Mean-field theory and entanglement in the XYZ model on a square

Each site has a spin ½ with Pauli matrices X, Y, Z, and a string is a product of these. Is the lowest energy of a product of single-site states also a lower bound on the lowest eigenvalue E₀?
  H = −3X₁X₂ − 3X₁X₄ − 3X₂X₃ − 3X₃X₄ − Y₁Y₂ − Y₁Y₄ − Y₂Y₃ − Y₃Y₄ + Z₁Z₂ + Z₁Z₄ + Z₂Z₃ + Z₃Z₄

Bounds are rounded outwards (lower ones down, upper ones up). Percentages come from the rounded numbers as printed.

Such a product, with Bloch vectors (xᵢ, yᵢ, zᵢ), has the energy E = −3x₁x₂ − 3x₁x₄ − 3x₂x₃ − 3x₃x₄ − y₁y₂ − y₁y₄ − y₂y₃ − y₃y₄ + z₁z₂ + z₁z₄ + z₂z₃ + z₃z₄. Each vector has length at most 1, so with one Lagrange multiplier for each site,
  L = 6(x₁² + y₁² + z₁²) + 6(x₂² + y₂² + z₂²) + 6(x₃² + y₃² + z₃²) + 6(x₄² + y₄² + z₄²) ≤ 24,
and completing the squares gives
  2E + L = (3/2)(2x₁ − x₂ − x₄)² + (3/2)(−x₂ + 2x₃ − x₄)² + 3(x₂ − x₄)² + (1/6)(6y₁ − y₂ − y₄)² + (1/6)(−y₂ + 6y₃ − y₄)² + (1/51)(17y₂ − y₄)² + (96/17)y₄² + (1/6)(6z₁ + z₂ + z₄)² + (1/6)(z₂ + 6z₃ + z₄)² + (1/51)(17z₂ − z₄)² + (96/17)z₄².
So every product of single-site states, and every mixture of them, has E ≥ −12.

Now allow entanglement, and start from the uniform mixture with X₁X₂ = X₁X₄ = X₃X₄ = 1. With c = cos θ and s = sin θ, U = exp(iθG/2) has U†PU = cP + i·sPG if P anticommutes with G. Apply U in turn for
  G = Y₁X₂Z₄, c₁ = 24/25, s₁ = −7/25
  G = Y₁Z₂X₄, c₂ = 24/25, s₂ = −7/25
  G = X₁Y₃Z₄, c₃ = 24/25, s₃ = −7/25
  G = Z₂Y₃X₄, c₄ = 24/25, s₄ = −7/25
Only products of the fixed strings have nonzero means in the starting state, so ⟨X₁X₂⟩ = ⟨X₃X₄⟩ = c₁c₄ = 576/625, ⟨X₁X₄⟩ = ⟨X₂X₃⟩ = c₂c₃ = 576/625, ⟨Y₁Y₂⟩ = −c₁s₂c₃c₄ = 96768/390625, ⟨Y₁Y₄⟩ = −s₁c₂c₄ + s₂s₃s₄ = 3689/15625, ⟨Y₂Y₃⟩ = −c₁c₂c₃s₄ = 96768/390625, ⟨Y₃Y₄⟩ = −c₂s₃c₄ + s₁s₂s₄ = 3689/15625, ⟨Z₁Z₂⟩ = s₂c₃ = −168/625, ⟨Z₁Z₄⟩ = s₁c₃c₄ = −4032/15625, ⟨Z₂Z₃⟩ = c₁s₄ = −168/625, ⟨Z₃Z₄⟩ = c₁c₂s₃ = −4032/15625. This gives ⟨H⟩ = −3·(576/625) − 3·(576/625) − 3·(576/625) − 3·(576/625) − 96768/390625 − 3689/15625 − 96768/390625 − 3689/15625 − 168/625 − 4032/15625 − 168/625 − 4032/15625 ≤ −13.0805. That is 9.0% deeper than the bound on products. So mean-field theory gives no lower bound, and every ground state is entangled.

On any set of mutually anticommuting strings P, Σ⟨P⟩² ≤ 1, because the operator Σ⟨P⟩P has the mean Σ⟨P⟩² and squares to that same number. These inequalities can be added with weights. The weighted sets
  1 × {X₂X₃, Z₁Z₂}
  1 × {X₂X₃, Y₁Y₂}
  1 × {X₁X₂, Z₂Z₃}
  1 × {X₁X₂, Y₂Y₃}
  1 × {X₃X₄, Z₁Z₄}
  1 × {X₁X₄, Z₃Z₄}
  1 × {X₃X₄, Y₁Y₄}
  1 × {X₁X₄, Y₃Y₄}
add up to 2⟨X₁X₂⟩² + 2⟨X₁X₄⟩² + 2⟨X₂X₃⟩² + 2⟨X₃X₄⟩² + ⟨Y₁Y₂⟩² + ⟨Y₁Y₄⟩² + ⟨Y₂Y₃⟩² + ⟨Y₃Y₄⟩² + ⟨Z₁Z₂⟩² + ⟨Z₁Z₄⟩² + ⟨Z₂Z₃⟩² + ⟨Z₃Z₄⟩² ≤ 8. By Cauchy–Schwarz, with each squared coupling divided by its coefficient in that sum,
  ⟨H⟩² ≤ 8·(9/2 + 9/2 + 9/2 + 9/2 + 1 + 1 + 1 + 1 + 1 + 1 + 1 + 1) = 208,
so all states have ⟨H⟩ ≥ −4√13 ≥ −14.4223.

Hence −14.4223 ≤ E₀ ≤ −13.0805, a gap of 10% of the trial energy's depth below the spectrum's mean (at 0). Numerically (uncertified) E₀ ≈ −14.2462, so the upper bound has 87% of the slack.